31 electrons in a two-dimensional parabolic dot

N = 31 electrons have H = Σ½(pᵢ² + rᵢ²) + ΣV(rᵢⱼ) on ℝ², in oscillator units, with V = 1/r for each of 465 pair distances r. The ratio of the oscillator length to the effective Bohr radius is thus 1. E is the ground-state energy.

Bounds are rounded outwards (lower ones down, upper ones up). Gaps come from the printed numbers.

Filling shells gives 2 × 1 + 4 × 2 + 6 × 3 + 8 × 4 + 10 × 5 + 1 × 6 = 116 for V = 0, of which 115 is internal. Keeping fractions x of the internal kinetic energy and y of the trap leaves 115√(xy).

Tangent: convexity in r² gives 1/r ≥ 3/(2 × 3.6) − r²/(2 × 3.6³). Over 465 pairs that uses 31 × 1/3.6³ = 0.66444 of the trap, so E ≥ 1 + 115√0.33556 + 697.5/3.6, at least 261.36.

Pairs: give them 0.1 of the kinetic energy and 0.7 of the trap, as 0.2p²/31 + 0.7r²/62 + 1/r each. Its levels are certified to be at least 0.4387 if even and 0.4392 if odd, and the Young diagram [2¹⁵,1] allows the most even pairs, (465 − 210)/2 = 127.5. So E ≥ 1 + 115√(0.9 × 0.3) + 127.5 × 0.4387 + 337.5 × 0.4392 ≥ 264.92. Giving them everything, as Hall and Post do, yields 251.12.

Onsager: centre a countercharge 31 on the centre of mass, ρ = 0, with surface density ∝ √(4.7² − ρ²). In the plane its potential is at least 23.25π(1 − ρ²/44.18)/4.7, and its self-energy is 288.3π/4.7. Spreading each electron on a sphere of radius 4.7/√93 costs at most √93/4.7. As field energy is positive, ΣV + 0.703525 × ½Σρᵢ² ≥ 1 × (289.0599 − 63.6071) up to rounding, so E ≥ 1 + 115√0.296475 + 225.4528, at least 289.06.

From above, average the C(12, 1) determinants of least quanta at internal frequency Ω. By relative quanta q, with 1/r in units of √(πΩ/2):
q | pairs | ⟨1/r⟩ | product
0 | 8711/256 | 1 | 34.027
1 | 33051/256 | 1/2 | 64.553
2 | 177/4 | 1/2 | 22.125
3 | 7443/64 | 3/8 | 43.611
4 | 4015/128 | 3/8 | 11.763
5 | 8649/128 | 5/16 | 21.116
6 | 469/32 | 5/16 | 4.580
7 | 1491/64 | 35/128 | 6.370
8 | 819/256 | 35/128 | 0.875
9 | 315/256 | 63/256 | 0.303
The sum is 209.323, so the energy is 1 + 57.5(Ω + 1/Ω) + 262.347√Ω, and Ω = 0.48 gives E ≤ 330.16.

Relative to the shift 330.16 − 116, the gaps are 32% for the tangent, 30% for pairs and 19% for Onsager, so 289.06 ≤ E ≤ 330.16.

For other N:
N | free | tangent point | tangent bound | radius | Onsager | Ω | upper
15 | 40 | 2.95 | 79.53 | 3.9 | 81.55 | 0.54 | 98.10
30 | 110 | 3.6 | 247.37 | 4.65 | 272.81 | 0.48 | 312.21
32 | 122 | 3.65 | 275.59 | 4.75 | 305.64 | 0.48 | 348.42
62 | 328 | 4.45 | 816.45 | 5.75 | 956.40 | 0.44 | 1052.59